A strict-correlation bound on the ground state of three electrons hopping on 10 sites of a body-centred cubic lattice

A finite lattice model has three spin-polarized electrons, at most one per site. With coordinates in units of 1/√3, the sites are A (4,0,0), B (0,2,0), C (1,1,1), D (3,1,1), E (2,0,2), F (0,2,2), G (2,2,2), H (4,2,2), J (3,3,3), K (2,4,4). The softened Coulomb pair energy 120/(r + 2) is rounded to w = 40, 38, 33, 31, 30, 28, 27, 26, 25, 22 at squared distances r² = 1, 4/3, 8/3, 11/3, 4, 16/3, 19/3, 20/3, 8, 12. A trap 8r² around G gives the rounded site energies v = A 32, B 21, C 8, D 8, E 11, F 11, G 0, H 11, J 8, K 21. With n_i counting the particles on site i, the Hamiltonian is Ĥ = T + Σ v_i n_i + W, where W is the total repulsion and T hops with amplitude −t = −15 along the bonds AD, BC, CE, CF, CG, DE, DG, DH, GJ, HJ, JK. E₀ is its lowest eigenvalue.

Bounds are rounded outwards (lower ones down, upper ones up). Gaps come from the printed numbers.

The pair energies are
   B  C  D  E  F  G  H  J  K
A 26 31 40 33 25 30 33 27 22
B    40 31 30 38 33 26 27 25
C       38 40 40 40 31 30 27
D          40 31 40 40 33 27
E             33 38 33 31 26
F                38 28 31 30
G                   38 40 33
H                      40 30
J                         40

Upper bounds. Without hopping, the best configuration (list of occupied sites) is DFJ, with repulsion 31 + 33 + 31 = 95 and site energy 27, so E₀ ≤ 122. A trial vector from diagonalizing 120 states gives E₀ ≤ 49.903, with ⟨n⟩ = A 0.12, B 0.15, C 0.51, D 0.55, E 0.22, F 0.22, G 0.21, H 0.20, J 0.56, K 0.26. Gaps are relative to the 72.097 that hopping gains.

Lower bounds. For any potential u, Ĥ = (T + Σ (v_i + u_i) n_i) + (W − Σ u_i n_i). The first part describes free fermions, and is at least the sum of its lowest filled levels, which are rounded down here. The second is classical, and is at least its minimum over the 120 configurations.
1. Take u = 0. The filled levels sum to −32.601 − 13.145 − 4.649 = −50.395. The classical minimum is 73, at ABK. So E₀ ≥ 22.605 (gap 38%).
2. Take u = −v, which leaves bare hopping. The filled levels sum to −40.023 − 24.040 − 17.186 = −81.249. The classical minimum is 95 + 27 = 122, at DFJ. So E₀ ≥ 40.751 (gap 13%).
3. Take the mean field of the trial occupations, Σ_{j≠i} w_ij ⟨n_j⟩, rounded and shifted: u = (7, 8, 6, 5, 16, 11, 25, 16, 0, 2). The filled levels sum to −21.488 − 6.596 + 0.938 = −27.146. The classical minimum is 97 − 49 = 48, at BGH. So E₀ ≥ 20.854 (gap 40%).
4. Maximize over u, which is Kohn–Sham theory with the strictly correlated functional, and round: u = (0, 2.5, 14, 13.5, 12, 8, 20.5, 9.5, 9, 0). The filled levels sum to −18.960 − 3.426 + 4.841 = −17.545. The classical minimum is 93 − 28.5 = 64.5, at AFG (tied with 9 others). So E₀ ≥ 46.955 (gap 4.1%).

Before u is rounded, mixtures of the free ground states and of the classical minima share one density, A 0.12, B 0.14, C 0.49, D 0.53, E 0.23, F 0.22, G 0.23, H 0.24, J 0.55, K 0.26 (uncertified; rounding makes them total 3.01). The determinant of the filled levels is itself a trial state, with energy at most 50.2. The gap of 2.948 has two sources: the trial vector lies 0.239 above step 4's sum of levels and 2.709 above its classical minimum. Eight of the vector's likeliest configurations are
configuration | repulsion W | Σu | W − Σu above its minimum | probability
CDJ | 38 + 30 + 33 = 101 | 36.5 | 0 | 0.158
CDK | 38 + 27 + 27 = 92 | 27.5 | 0 | 0.068
DFJ | 31 + 33 + 31 = 95 | 30.5 | 0 | 0.065
BDJ | 31 + 27 + 33 = 91 | 25 | 1.5 | 0.043
CEJ | 40 + 30 + 31 = 101 | 35 | 1.5 | 0.039
CHJ | 31 + 30 + 40 = 101 | 32.5 | 4 | 0.031
ACJ | 31 + 27 + 30 = 88 | 23 | 0.5 | 0.031
DFK | 31 + 27 + 30 = 88 | 21.5 | 2 | 0.025

Changing the hopping, with u optimized anew and each gap relative to that hopping's gain:
t | E₀ ≥, with u = 0 | E₀ ≥, best u | E₀ ≤ | gap
1 | 87.5 | 119.56 | 120.54 | 67%
2 | 84.4 | 115.18 | 116.96 | 35%
8 | 58.2 | 84.32 | 87.09 | 7.9%
15 | 22.6 | 46.955 | 49.903 | 4.1%
20 | −3.7 | 20.06 | 23.08 | 3.1%
80 | −326.4 | −304.40 | −301.18 | 0.76%